Lowest level of a decomino with free and hard walls

· A B C D
E F G H ·
I · · J ·

In the union of these 10 unit squares, a particle has the energy ∫|∇ψ|² + ∮αψ², so that ∂ψ/∂n + αψ = 0 on the boundary. Here α = ∞ (hard, ψ = 0) along the right of I and the bottom of FG; and α = 0 (free, or Neumann) on every other wall. Bound the lowest eigenvalue λ, in the continuum. Then bound the probabilities of some well-occupied squares.

Bounds, including those on probabilities, are rounded outwards (lower ones down, upper ones up). Gaps and the probabilities' ranges come from the printed bounds.

Along a straight run of squares, the energy per unit probability is at least the lowest level of an interval with the same length and end coefficients.

direction | runs | length | α at the ends | level ≥
along x | ABCD, EFGH | 4 | 0, 0 | 0
along x | I | 1 | 0, ∞ | 2.467
along x | J | 1 | 0, 0 | 0
along y | AF, BG | 2 | 0, ∞ | 0.616
along y | CHJ | 3 | 0, 0 | 0
along y | D | 1 | 0, 0 | 0
along y | EI | 2 | 0, 0 | 0

No square's two runs are cheaper than C's, so slicing gives only λ ≥ 0.

From above, try a piecewise bilinear ψ with these corner values:

 ·  6  7 11 15 16
 1  3  5  8 12 17
 1  0  0  0  6  ·
 0  0  ·  4  3  ·

Summed over A to J, ∫|∇ψ|² = (52 + 112 + 150 + 76 + 24 + 106 + 276 + 448 + 4 + 88)/6 = 668/3 and ∫ψ² = (1018 + 2218 + 4836 + 8134 + 66 + 196 + 516 + 1744 + 4 + 412)/36 = 4786/9. So λ ≤ 1002/2393 ≤ 0.4188.

Hersch's method gives each shared edge its own number p, and adds p∫ψ² over that edge to the energy on one side and −p∫ψ² on the other, which changes nothing in total. Each square then separates into intervals with these Robin coefficients at their ends (α at walls), and λ is at least the lowest square's level. The table gives each interval's two coefficients and its ground state, with rounded constants and coordinates measured within the square, and adds up the exact levels, each rounded down.

square | x ends: ground state | y ends: ground state | level ≥
A | (0, −0.39): cosh(0.668x) | (0.91, 0): cos(0.831(1−y)) | −0.447 + 0.690 = 0.243
B | (0.39, −0.35): sinh(0.309x + 1.1) | (0.37, 0): cos(0.573(1−y)) | −0.096 + 0.328 = 0.232
C | (0.35, −0.26): sinh(0.0312x + 0.089) | (0.26, 0): cos(0.489(1−y)) | −0.001 + 0.238 = 0.237
D | (0.26, 0): cos(0.489(1−x)) | (0, 0): 1 | 0.238
E | (0, −0.55): cosh(0.817x) | (1.35, 0): cos(0.955(1−y)) | −0.668 + 0.912 = 0.244
F | (0.55, −0.37): sinh(0.149x + 0.28) | (∞, −0.91): sin(0.515y) | −0.023 + 0.265 = 0.242
G | (0.37, −1.08): cosh(1.19x + 0.32) | (∞, −0.37): sin(1.29y) | −1.418 + 1.668 = 0.250
H | (1.08, 0): cos(0.885(1−x)) | (−0.26, −0.26): cosh(0.737y − 0.37) | 0.782 − 0.544 = 0.238
I | (0, ∞): cos(πx/2) | (0, −1.35): cosh(1.49y) | 2.467 − 2.231 = 0.236
J | (0, 0): 1 | (0, 0.26): cos(0.489y) | 0.238

Hence λ ≥ 0.232, set by B. Subdividing tightens this. Each row below uses the optimal p on its grid for the lower bound, and Rayleigh–Ritz with piecewise biquadratic functions for the upper one. Graded parts grow as 1:3:5:… from both ends.

parts per side | numbers p | functions | lower | upper | gap/upper | time
1 | 11 | 52 | 0.238 | 0.351 | 32% | 8 ms
2 equal | 62 | 184 | 0.265 | 0.338 | 22% | 20 ms
4 graded | 284 | 688 | 0.293 | 0.326 | 10% | 40 ms
8 graded | 1208 | 2656 | 0.306 | 0.321 | 4.7% | 0.1 s
16 graded | 4976 | 10432 | 0.3125 | 0.3181 | 1.8% | 0.6 s

Add a potential ±v where the ground state has probability P. As a trial state it gives λ(±v) ≤ λ ± vP, so with λ ≤ 0.3181, Hersch's lower bounds on λ(+v) and λ(−v) confine P.

place | v | λ(+v) ≥ | λ(−v) ≥ | proved range of P | best trial state
D | 0.2 | 0.3771 | 0.2280 | 29.5% to 45.1% | 38.0%
C | 0.5 | 0.4106 | 0.1935 | 18.5% to 25.0% | 21.9%
H | 0.5 | 0.3617 | 0.2470 | 8.7% to 14.3% | 11.0%
B | 0.5 | 0.3546 | 0.2507 | 7.3% to 13.5% | 10.3%